Weighted clusters for the spin-1/2 XY model on a six-coordinated tetragonal net, J = (0.4, 1, 1), Δ = 0

Spins 1/2 sit on an infinite six-coordinated tetragonal net. Its 3D cell has four sites (A1 to A4), and A4(0,−1,−1) is A4 shifted by (0,−1,−1) cells. Each cell's twelve bonds form three symmetry classes:
class 1, J₁ = 0.4: A1–A2, A1–A4(0,−1,−1), A2–A3(0,−1,1), A3–A4(0,0,1) (making chains)
class 2, J₂ = 1: A1–A1(0,0,1), A2–A2(0,0,1), A3–A3(0,0,1), A4–A4(0,0,1) (making chains)
class 3, J₃ = 1: A1–A2(1,0,−1), A1–A4, A2–A3, A3–A4(−1,0,0) (making chains)
H = Σ J (SˣᵢSˣⱼ + SʸᵢSʸⱼ + Δ SᶻᵢSᶻⱼ) counts each bond once, with Δ = 0 and ħ = 1. Bound the ground-state energy per site, e.

Bounds are rounded outwards (lower ones down, upper ones up). Unless stated otherwise, gaps and percentages come from the printed numbers.

Let t₁, t₂, t₃ be the means of ⟨SˣSˣ + SʸSʸ⟩ over each class and z₁, z₂, z₃ those of ⟨SᶻSᶻ⟩ over each class. Then e = 0.4 t₁ + t₂ + t₃. One bond splits by its total Sᶻ, with levels −0.2, 0.2, 0 in class 1; −0.5, 0.5, 0 in classes 2 and 3. Term by term, e ≥ −0.2 − 2 × 0.5 = −1.2000.

Any state bounds e from above. These repeat a unit along the given cell vectors, perhaps with commuting or disjoint gates on top, so that interval arithmetic can evaluate them on the infinite lattice.
optimized unit | repeated by | e ≤
eight unentangled spins | (1,0,1) (0,1,1) (0,0,2) | −0.4974
eight spins with 24 commuting gates exp(−iθSᶻSᶻ), one a bond, in local axes | (1,0,1) (0,1,1) (0,0,2) | −0.5281
one 16-site cluster | (1,0,1) (1,0,−3) (0,1,1) | −0.5247
one 16-site cluster joined by two 4-site gates | (1,0,1) (1,0,−3) (0,1,1) | −0.5309

For Anderson's cluster bound, spread one cell's total couplings, 1.6 for t₁, 4 for t₂, 4 for t₃, 0 for z₁, 0 for z₂ and 0 for z₃, over the matching terms in a cluster, to make an operator W. Averaged over its symmetry copies, ⟨W⟩ = 4e in the ground state, so e ≥ λ/4 for its lowest eigenvalue λ. The weights can be tuned, and other terms added with weights that cancel over equivalent places, since neither changes that average. These are five of 38 clusters tried with tuned weights, each the best trade-off of bound and simplicity in its size range, except IV, picked as a weaker contrast:
I, a pentagon with two of its 18 neighbours: A1, A4, A3(1,0,0), A2(1,0,0), A1(0,0,1), A2, A4(0,−1,0)
II, a class-2 bond with six of its ten neighbours and one further site: A1, A1(0,0,1), A4, A2(1,0,0), A3(1,0,0), A2, A4(0,−1,0), A1(0,0,−1), A1(0,0,2)
III, a class-2 bond with eight of its ten neighbours and one further site: A1, A1(0,0,1), A4, A2(1,0,0), A3(1,0,0), A4(0,0,1), A2(1,0,−1), A1(0,0,−1), A1(0,0,2), A2(0,0,1), A4(0,−1,−1)
IV, a class-1 bond with eight of its ten neighbours and two further sites: A1, A2, A1(0,0,1), A2(0,0,−1), A1(0,0,−1), A2(0,0,1), A3, A4, A3(0,0,−1), A4(0,0,1), A3(0,−1,1), A4(0,−1,−1)
V, a class-3 bond with eight of its ten neighbours and four further sites: A1, A2(1,0,−1), A1(0,0,−1), A2(1,0,0), A1(0,0,1), A2(1,0,−2), A4, A3(1,0,−1), A3(1,−1,0), A4(0,−1,−1), A4(0,−1,0), A3(1,−1,−1), A3(1,0,0), A4(0,0,−1)

The table has certified lower bounds on e, with the number of free weights in brackets. The gap is from a row's best bound to the best trial state's energy, relative to that energy's magnitude, 0.5309.
cluster | sites | bonds by class | equal weights | tuned weights | added pair terms | added four-site terms | gap | seconds
I | 7 | 2+1+4 | −0.7314 | −0.6884 (2) | −0.6830 (4) | −0.6817 (6) | 28% | 0.2
II | 9 | 2+3+4 | −0.6618 | −0.6253 (4) | −0.6238 (6) | not run | 17% | 0.4
III | 11 | 2+5+6 | −0.6439 | −0.6108 (8) | −0.6028 (20) | not run | 14% | 1
IV | 12 | 7+6+4 | −0.6916 | −0.6558 (12) | −0.6507 (30) | not run | 23% | 4
V | 14 | 4+8+11 | −0.6133 | −0.5757 (18) | −0.5677 (56) | not run | 6.9% | 42
On V, tuned weights close 46% of the gap from −0.6133 and added pair terms 9.7%. The 11 sites of III beat the 12 of IV by 0.0479.

Number the sites of III from 1 to 11. Each row's terms share its weight evenly.
for | terms | equal weight | mean in a ground state of that W | tuned weight
t₁ | 1–11, 2–10 | 1.6 | −0.318 | 1.6
t₂ | 1–2 | 0.8 | −0.245 | 3.18
t₂ | 1–8, 2–9 | 1.6 | −0.318 | 0.48
t₂ | 3–6, 4–7 | 1.6 | −0.376 | 0.34
t₃ | 1–3, 2–4 | 4/3 | −0.196 | 1.94
t₃ | 1–7, 2–6 | 4/3 | −0.212 | 0.26
t₃ | 3–5, 4–5 | 4/3 | −0.161 | 1.8
z₁ | 1–11, 2–10 | 0 | −0.073 | 0
z₂ | 1–2 | 0 | −0.030 | −1.62
z₂ | 1–8, 2–9 | 0 | −0.073 | 1.87
z₂ | 3–6, 4–7 | 0 | −0.138 | −0.25
z₃ | 1–3, 2–4 | 0 | −0.027 | 0.07
z₃ | 1–7, 2–6 | 0 | −0.030 | 0.99
z₃ | 3–5, 4–5 | 0 | −0.044 | −1.06
Equal weights let t₂ be −0.376 on 3–6 but −0.245 on the equivalent 1–2. Tuning gives these two terms the weights 0.17 and 3.2, and both means become −0.296 in a mixture of the tuned W's lowest states. For total Sᶻ = 1/2, 3/2, 5/2, 7/2, 9/2, W's lowest levels are −2.4432, −2.4292, −2.3763, −2.2784, −1.7357, and no other sector goes below the least of them. With these rounded weights, interval Cholesky factorization proves W ≥ −2.4432, so e ≥ −0.6108.

That optimum still tells apart operators that the lattice makes equivalent. Added terms equalize the sets (a), (b) and (c) in turn, each the best of up to four tried, using six of the twelve further free weights.
set | added terms | mean just before its turn | weight
(a) | SˣSˣ + SʸSʸ on 1–5, 2–5 | 0.019 | −0.919
(a) | SˣSˣ + SʸSʸ on 3–4 | 0.008 | −0.172
(a) | SˣSˣ + SʸSʸ on 3–7, 4–6 | 0.061 | 1.091
(b) | SˣSˣ + SʸSʸ on 1–4, 2–3 | 0.153 | −0.097
(b) | SˣSˣ + SʸSʸ on 5–6, 5–7 | 0.142 | −0.1
(b) | SˣSˣ + SʸSʸ on 6–9, 7–8 | 0.189 | 0.197
(c) | Sᶻ₁Sᶻ₅, Sᶻ₂Sᶻ₅ | 0.0001 | 0.175
(c) | Sᶻ₃Sᶻ₄ | −0.011 | −0.054
(c) | Sᶻ₄Sᶻ₆, Sᶻ₃Sᶻ₇ | −0.019 | −0.121
The 14 earlier weights are now 1.6, 3.402, 0.785, −0.187, 2.026, 1.859, 0.115, 0, −1.719, 1.598, 0.121, 0.048, −0.02, −0.028. With this rounding, W ≥ −2.4147, so e ≥ −0.6037, a gain of 0.0071. With unrounded weights, the three steps bring 83%, 12% and 5% of the gain. The table's −0.6028 comes from a separate certificate, with all 20 free weights tuned to seven decimals.

The best lower bound is the table's entry for V with added pair terms, whose certificate isn't printed. So −0.5677 ≤ e ≤ −0.5309, which is 0.0335 to 0.0703 below the unentangled state's −0.4974. Diagonalizing 16 sites with periods (1,0,0) (0,1,2) (0,1,−2) gives an uncertified −0.4311, which the upper bound rules out for the infinite lattice.
uncertified mean | optimum of cluster V | best trial state | difference × coefficient in e
t₁ | −0.1863 | −0.1580 | 0.0113
t₂ | −0.3063 | −0.2807 | 0.0256
t₃ | −0.1868 | −0.1870 | −0.0002
z₁ | −0.0267 | 0.0000 | 0.0000
z₂ | −0.0663 | −0.0432 | 0.0000
z₃ | −0.0340 | −0.0271 | 0.0000
The last column adds up to 0.0367, which differs from cluster V's gap of 0.0368 owing to rounding.

Retuning cluster III, without added terms, at other values of Δ gives these bounds, beside some of its uncertified means:
Δ | e ≥ | z₁ | z₂ | z₃
−0.6 | −0.5523 | −0.04 | −0.05 | −0.02
−0.4 | −0.5691 | −0.04 | −0.05 | −0.02
−0.2 | −0.5885 | −0.04 | −0.06 | −0.03
0.2 | −0.6368 | −0.05 | −0.08 | −0.04
0.4 | −0.6672 | −0.07 | −0.09 | −0.05
0.8 | −0.7464 | −0.10 | −0.11 | −0.08
Used as a trial state at another Δ, the original ground state has energy e + (0.4 z₁ + z₂ + z₃)(Δ), which can't be below that row's bound. Since e ≤ −0.5309, Δ = 0.8 gives 0.4 z₁ + z₂ + z₃ ≥ (−0.7464 + 0.5309)/0.8 ≥ −0.270 and Δ = −0.6 gives 0.4 z₁ + z₂ + z₃ ≤ (−0.5523 + 0.5309)/(−0.6) ≤ 0.036.